Bounds on ground-state correlations in the spinless t–V model on a chain with four-rings and four sites per cell at n = 1/2

Spinless fermions move on an infinite one-dimensional lattice with sites A, B, C and D in each cell. Each cell's bonds, with the far end's cell offset in brackets, are of five types:
  α: A–C
  β: A–D
  γ: B–C
  δ: A–B(1), B–A(1)
  ζ: B–B(1)
Coordination numbers are 4 for A, 5 for B, 2 for C, and 1 for D.

  H = Σ_bonds [−t T_ij + V q_i q_j],

with T_ij = c†_i c_j + h.c. and q_i = n_i − ½. Here t = 1 and V = −1. There are n = 1/2 fermions per site, or 2 per cell, and e is the ground-state energy per site. What can be proved about ⟨q(A0) q(D0)⟩ and ⟨T(A0,B1)⟩ and about other local means, in any ground state averaged over the translations and point symmetries of H? Sites are named by position, so B1 is site B of cell 1.

Bounds and proved ranges are rounded outwards (lower ends down, upper ends up). Percentages and ratios come from the printed numbers.

Averaging also over the particle–hole symmetry changes none of the means bounded here. The state's expectation values (moments) have the given density, and obey four more kinds of constraint. Minimizing and maximizing a mean over all symmetric moments that do so is a semidefinite program, whose dual certifies the range.

Positivity: ⟨O†O⟩ ≥ 0 for every O on one bond, and for all linear combinations of the following. Operators are taken from windows: those of radius 0 to 6, counted in bonds, around the site C0 hold 1, 3, 8, 16, 24, 32 and 40 sites. The largest supplies c_i. That of radius 3 supplies n_i; c†_i c_j; c_i c_j; q_i c_j. Here a pair i, j is a bond. Adjoints are included. Positivity is also imposed for all O on the sites B0 A1 B1 C1 D1 B2. These involve 559 moments and give e ≥ −0.6245.

Energy: a ground state lies below every trial state. Uncorrelated sites, filled at random, have energy 0. A Hartree–Fock state with about equal densities on equivalent sites gives e ≤ −0.5914. Matrix-product states of bond dimension 16, 40 and 100 give e ≤ −0.6043, −0.6056 and −0.6057. So the moments' energy is held below −0.6057.

Stationarity: ⟨[H, O]⟩ = 0 for every number-conserving O. A search among O of low degree gave 29 independent equations with no new moments, raising the bound to −0.6221. Examples follow.
O = q_k c†_i c_j − h.c., with i = A0, j = C0, k = D0, gives after merging equivalent terms
  −0.25⟨T(A0,C0)⟩ + 2⟨q(A0) q(D0)⟩ − 2⟨q(C0) q(D0)⟩ + ⟨q(D0) T(A0,B0)⟩ − ⟨q(A0) T(C0,D0)⟩ − 2⟨q(D0) T(C0,B1)⟩ + ⟨q(B0) q(D0) T(A0,C0)⟩ − 2⟨q(D0) q(B1) T(A0,C0)⟩ = 0.
From the best trial state's unrounded means these terms are about −0.10333, −0.23336, 0.04486, 0.17860, 0.16918, −0.00302, −0.07484 and 0.02192, with sum 0.00001. Without stationarity, the moments found at the lowest and highest ⟨q(A0) q(D0)⟩ make it −0.16 and 0.13.
O = q_k c†_i c_j − h.c., with i = A1, j = B2, k = D1, gives after merging equivalent terms
  2⟨q(A1) q(D1)⟩ − 0.25⟨T(A1,B2)⟩ − 2⟨q(D1) q(B2)⟩ + ⟨q(D1) T(A1,B1)⟩ − ⟨q(A1) T(D1,B2)⟩ + ⟨q(D1) T(A1,C2)⟩ − ⟨q(D1) T(C1,B2)⟩ − ⟨q(D1) T(B0,B2)⟩ + ⟨q(D1) T(A1,A3)⟩ + ⟨q(D1) T(A1,B3)⟩ + ⟨q(B1) q(D1) T(A1,B2)⟩ − ⟨q(C1) q(D1) T(A1,B2)⟩ + ⟨q(D1) q(C2) T(A1,B2)⟩ − ⟨q(B0) q(D1) T(A1,B2)⟩ + ⟨q(D1) q(A3) T(A1,B2)⟩ + ⟨q(D1) q(B3) T(A1,B2)⟩ = 0.
Without stationarity, the moments found at the lowest and highest ⟨q(A0) q(D0)⟩ make it −0.09 and 0.14.

Stability: the state is a ground state of H − μN for some chemical potential μ, so ⟨O†[H − μN, O]⟩ ≥ 0. This is imposed for linear combinations of one-site operators from the window of radius 3. Particle–hole symmetry allows μ = 0, so they may add or remove particles. For Hermitian O it is the sum rule ⟨[O, [H, O]]⟩ ≥ 0:
  O = q(A0) gives ⟨T(A0,C0)⟩ + ⟨T(A0,D0)⟩ + 2⟨T(A0,B1)⟩ ≥ 0.

The table has the proved ranges as constraints are added, and then as some are weakened again.
constraints | ⟨q(A0) q(D0)⟩ | ⟨T(A0,B1)⟩ | seconds
single bonds and energy | −0.250 to 0.250 | −0.360 to 1.000 | <0.1
positivity and energy | −0.185 to 0.065 | 0.197 to 0.475 | 2
+ stationarity | −0.159 to 0.037 | 0.242 to 0.419 | 2
+ stability | −0.159 to 0.037 | 0.242 to 0.418 | 2
all four, with the mean-field ceiling −0.5914 | −0.165 to 0.080 | 0.210 to 0.434 | 2
no energy ceiling | −0.166 to 0.114 | 0.172 to 0.437 | 2
no energy ceiling and no stability | −0.250 to 0.250 | −0.611 to 0.595 | 2
For ⟨q(A0) q(D0)⟩, stationarity narrows the range by 22%. With no ceiling it is 1.4 times as wide, and there stability cuts 44% of the range. For ⟨T(A0,B1)⟩, stationarity narrows the range by 36%. With no ceiling it is 1.5 times as wide, and there stability cuts 78% of the range.

With all constraints, the proved ranges are these, beside uncertified values.
mean | bonds apart | proved range | best trial state | mean field
⟨T(A0,B1)⟩ | 1 | 0.242 to 0.418 | 0.341 | 0.345
⟨T(B0,B1)⟩ | 1 | 0.142 to 0.373 | 0.258 | 0.260
⟨T(A0,D0)⟩ | 1 | 0.402 to 0.771 | 0.706 | 0.731
⟨T(A0,C0)⟩ | 1 | 0.309 to 0.530 | 0.413 | 0.411
⟨T(B0,C0)⟩ | 1 | 0.252 to 0.673 | 0.600 | 0.622
⟨q(A0) q(D0)⟩ | 1 | −0.159 to 0.037 | −0.117 | −0.133
⟨q(A0) q(C0)⟩ | 1 | −0.057 to 0.052 | −0.020 | −0.042
⟨q(A0) q(B1)⟩ | 1 | −0.033 to 0.058 | −0.012 | −0.030
⟨q(B0) q(B1)⟩ | 1 | −0.040 to 0.104 | 0.002 | −0.017
⟨q(B0) q(C0)⟩ | 1 | −0.120 to 0.096 | −0.079 | −0.097
⟨q(A0) q(B0)⟩ | 2 | −0.046 to 0.056 | −0.017 | 0.000
⟨q(A0) q(A2)⟩ | 2 | −0.078 to 0.098 | −0.001 | 0.000
⟨q(C0) q(D0)⟩ | 2 | −0.103 to 0.097 | −0.022 | 0.000
⟨q(B0) q(D1)⟩ | 2 | −0.097 to 0.089 | −0.019 | 0.000
⟨q(A0) q(C1)⟩ | 2 | −0.077 to 0.092 | −0.014 | 0.000
⟨q(B0) q(C1)⟩ | 2 | −0.074 to 0.095 | −0.014 | 0.000

The ranges prove, for instance, ⟨T(A0,D0)⟩ > ⟨T(B0,B1)⟩. They exclude none of the mean-field values. The energy itself is known to 2.7% of the 0.6057 gained over the uncorrelated sites: −0.6221 ≤ e ≤ −0.6057.